The low levels of HeH₅⁶⁺ as an uneven chain

Nuclei 1–6, of charges 1, 2, 1, 1, 1, 1, are fixed on the z axis at 0, 0.6, 1.2, 1.8, 2.4 and 3.3. An electron in ℝ³, at distances r₁, …, r₆ from them, has H = −½Δ − 1/r₁ − 2/r₂ − 1/r₃ − 1/r₄ − 1/r₅ − 1/r₆ in atomic units. Which levels lie below −2.205, and in what order?

Bounds are rounded outwards (lower ones down, upper ones up). Gaps come from the printed bounds.

The point group is C∞v, and no two sites are equivalent. Sectors with axial angular momentum 0, 1, 2 are σ, π, δ; π is 2-fold. The second level of σ is called 2σ. One s orbital on each of the 6 sites spans 6×σ, and the 18 p orbitals span 6×σ and 6×π.

The table gives the distances Rᵢⱼ and, from their unrounded values, the potential of the other charges Zⱼ and ⟨H⟩ (rounded up) in each nucleus's own 1s orbital.
site | to 1 | to 2 | to 3 | to 4 | to 5 | to 6 | Σ Zⱼ/Rᵢⱼ | 1s energy
1 | 0 | 0.6 | 1.2 | 1.8 | 2.4 | 3.3 | 5.44 | −4.11
2 | 0.6 | 0 | 0.6 | 1.2 | 1.8 | 2.7 | 5.09 | −6.40
3 | 1.2 | 0.6 | 0 | 0.6 | 1.2 | 2.1 | 7.14 | −4.87
4 | 1.8 | 1.2 | 0.6 | 0 | 0.6 | 1.5 | 6.22 | −4.65
5 | 2.4 | 1.8 | 1.2 | 0.6 | 0 | 0.9 | 5.14 | −4.22
6 | 3.3 | 2.7 | 2.1 | 1.5 | 0.9 | 0 | 3.30 | −3.32

By Birman–Schwinger, the levels below −(2.1)²/2 are as many as the eigenvalues above 2.1 of Σ ZᵢPᵢₙ/n, where Zᵢ is site i's charge and Pᵢₙ projects on its shell n of Sturmians (hydrogen orbitals with exponent 2.1) in the inner product of −½Δ + 2.205. Past shell N, replacing 1/n by 0 can only lower that count, and by 1/(N+1) only raise it. The larger count is finite once 7/(N+1) < 2.1, from N = 3 on. Interval arithmetic gives these numbers of levels in each sector, and of states in all:
N | σ | π | others | states | time
2 | ≥2 | ≥0 | ≥0 | ≥2 | 10 ms
3 | 3–7 | 1–3 | 0–1 | 5–15 | 40 ms
4 | 4–6 | 1–2 | 0 | 6–10 | 30 ms
6 | 5 | 2 | 0 | 9 | 50 ms
Once angular momentum 3 has no level, the centrifugal term empties all higher ones. So exactly 9 states, not counting spin, lie below −2.205.

Moving the exponent from 2.1 until a count changes encloses each level E.
level | N=4 (0.2 s) | N=8 (0.3 s) | N=18 (6.1 s) | functions | last gap/(−E)
1σ | [−7.09, −6.30] | [−6.874, −6.775] | [−6.8474, −6.8393] | 1026 | 0.1%
2σ | [−5.31, −4.63] | [−5.150, −5.076] | [−5.1314, −5.1260] | 1026 | 0.1%
3σ | [−3.92, −2.94] | [−3.690, −3.605] | [−3.6694, −3.6647] | 1026 | 0.1%
4σ | [−3.14, −2.37] | [−2.85, −2.73] | [−2.8122, −2.8028] | 1026 | 0.3%
5σ | [−2.79, −1.92] | [−2.580, −2.508] | [−2.5621, −2.5583] | 1026 | 0.1%
1π | [−3.51, −3.17] | [−3.441, −3.419] | [−3.43655, −3.43594] | 918 | 0.02%
2π | [−2.61, −2.04] | [−2.494, −2.463] | [−2.48747, −2.48662] | 918 | 0.03%
Of 10 pairs of levels in different sectors, these columns order 7, 10 and 10. N = 18 proves 1σ < 2σ < 3σ < 1π < 4σ < 5σ < 2π.

The first excitation, to 2σ, costs between 1.70 and 1.73.

With all lengths times 0.5, N = 18 gives 1σ in [−10.1439, −10.1406], 2σ in [−6.5976, −6.5939], 3σ in [−4.0422, −4.0400], 1π in [−4.50095, −4.50068], 4σ in [−3.1876, −3.1833], 5σ in [−2.7550, −2.7522] and 2π in [−2.74230, −2.74197]. So on the way 3σ crosses 1π.